Contact forces on a line: energy bounds for AAABC with masses 1 : 1 : 1

Particles on a continuous line, at zero total momentum, have H = Σpᵢ²/2mᵢ − Σgᵢⱼ δ(xᵢ − xⱼ), with ħ = 1, masses m_A = 1, m_B = 1 and m_C = 1, and couplings g_AA = 0, g_AB = 1, g_AC = 4 and g_BC = 4. Like particles are bosons. Bound the bottom E of the spectrum of AAABC, and test its stability.

Bounds given as decimals are rounded outwards (lower ones down, upper ones up), and decimal values of ε down. Percentages come from the printed numbers.

Pairs. If the kinetic energy is shared out as Σaᵢⱼpᵢⱼ², with pᵢⱼ conjugate to xᵢ − xⱼ, each attractive pair contributes at least −g²/4a. With μ the reduced mass, the naive a = 1/(8μ) drops the pairs' overall motion, and Hall and Post's a = (mᵢ + mⱼ)/(2μΣm) does not. Their optimized version also mixes spectators' momenta into each pᵢⱼ (particles are numbered alphabetically). Percentages are gaps to the best upper bound, relative to its size.
The attractive pairs AB, AC and BC get a = (1/4, 1/4, 1/4) and E ≥ 3 × (−1) + 3 × (−16) − 16 = −67 (204%), or a = (2/5, 2/5, 2/5) and E ≥ 3 × (−5/8) + 3 × (−10) − 10 = −335/8 (90%). With p₁₄ = (p₁ − p₄)/2 − (4/49)(p₂ + p₃) − (3/49)p₅, p₁₅ = (p₁ − p₅)/2 − (1/4)(p₂ + p₃) − (17/76)p₄ and p₄₅ = (p₄ − p₅)/2 − (11/64)(p₁ + p₂ + p₃), the shares can be a = (0.2079, 0.7626, 0.7052), rounded down, and E ≥ −25.02 (13%).

Orderings. Cut space into the orderings of the particles, and split each contact's g into shares y and y′ for the two orderings that meet there. In one ordering, give the particles numbers u that step up by y from left to right. Completing the squares |∂ᵢΨ + 2mᵢuᵢΨ|², with Σmu shifted to 0, absorbs those shares and leaves the energy ε = −2[Σmu² − (Σmu)²/Σm], so E ≥ min ε. One choice is y = g/2. Another is Barta's, 2mᵢuᵢ = −∂ᵢ ln ψ for ψ = exp(−Σκᵢⱼ|xᵢ − xⱼ|) with κ = μg, and then ε is ψ's local energy. Mirror images are counted together.
Here κ = 0 (AA), 1/2 (AB), 2 (AC) and 2 (BC).
ordering | ε for y = g/2 | 2mu from ψ | its ε
AAABC | −47/5 | −5/2, −5/2, −5/2, −1/2, 8 | −83/2
AAACB | −128/5 | −5/2, −5/2, −5/2, 4, 7/2 | −47/2
AABAC | −62/5 | −5/2, −5/2, −3/2, −3/2, 8 | −81/2
AABCA | −31 | −5/2, −5/2, −3/2, 4, 5/2 | −37/2
AACAB | −182/5 | −5/2, −5/2, 0, 3/2, 7/2 | −27/2
AACBA | −182/5 | −5/2, −5/2, 0, 5/2, 5/2 | −25/2
ABAAC | −52/5 | −5/2, −5/2, −3/2, −3/2, 8 | −81/2
ABACA | −172/5 | −5/2, −5/2, −3/2, 4, 5/2 | −37/2
ACAAB | −142/5 | −5/2, −4, 3/2, 3/2, 7/2 | −39/2
BAAAC | −38/5 | −7/2, −3/2, −3/2, −3/2, 8 | −83/2
Halving is limited by AACAB, where u = (0, 0, 2, 4, 9/2) and E ≥ −2[161/4 − (21/2)²/5] = −182/5 (65%). Barta's choice is limited by AAABC, and gives E ≥ −83/2 (88%).

Best shares. Maximizing min ε, with y + y′ ≥ g at each contact, is a convex problem, whose solution is rounded here. The last column compares its multipliers with the orderings' probabilities in the best one-term trial state, each rounded so that they add up to 1.
ordering | y | ε | probability
AAABC | 0, 0, 0.81, 3.09 | −22.86 | 0.079 / 0.058
AAACB | 0, 0, 2.58, 0.91 | −22.94 | 0.103 / 0.099
AABAC | 0, 0.47, 0.19, 3.35 | −22.91 | 0.086 / 0.063
AABCA | 0, 0.52, 2.37, 0.65 | −22.99 | 0.120 / 0.136
AACAB | 0, 1.52, 1.42, 0.79 | −22.91 | 0.111 / 0.127
AACBA | 0, 1.64, 1.63, 0.21 | −22.83 | 0.128 / 0.160
ABAAC | 0.17, 0.53, 0, 3.41 | −22.90 | 0.084 / 0.063
ABACA | 0.18, 0.48, 2.36, 0.59 | −22.93 | 0.118 / 0.136
ACAAB | 0.51, 2.48, 0, 0.82 | −22.88 | 0.101 / 0.108
BAAAC | 0.83, 0, 0, 3.49 | −22.91 | 0.070 / 0.050
So E ≥ −22.99, and with six decimals in y, E ≥ −22.91 (3.9%, 0.08 s).

Upper bounds. The state exp(−Σ c × gap between neighbours) is continuous if each rate c depends only on the two groups that the gap separates, and an ordering then has weight Π1/c, as does its mirror image.
Barta's ψ has c = 5/2 (A|AABC), 7/2 (B|AAAC), 8 (C|AAAB), 5 (AA|ABC), 5 (AB|AAC), 13/2 (AC|AAB) and 15/2 (BC|AAA), and the weighted mean of its ε gives E ≤ −20.96. Rates (3.1, 3.9, 6.7, 5.6, 5.6, 6.6, 7.2) give −21.86, and a sum of six such terms gives −22.05 (8.6 s).

Result. The same method bounds the fragments, whose energies are the break-up thresholds. For the whole cluster, −22.91 ≤ E ≤ −22.05. The thresholds obey E(AABC) ≥ −16.19, E(AAAC) ≥ −13.50, E(ABC) + E(AA) ≥ −9.84 and E(AAC) + E(AB) ≥ −8.83, and the rest are no lower than the last, so AAABC is stable by at least 5.8.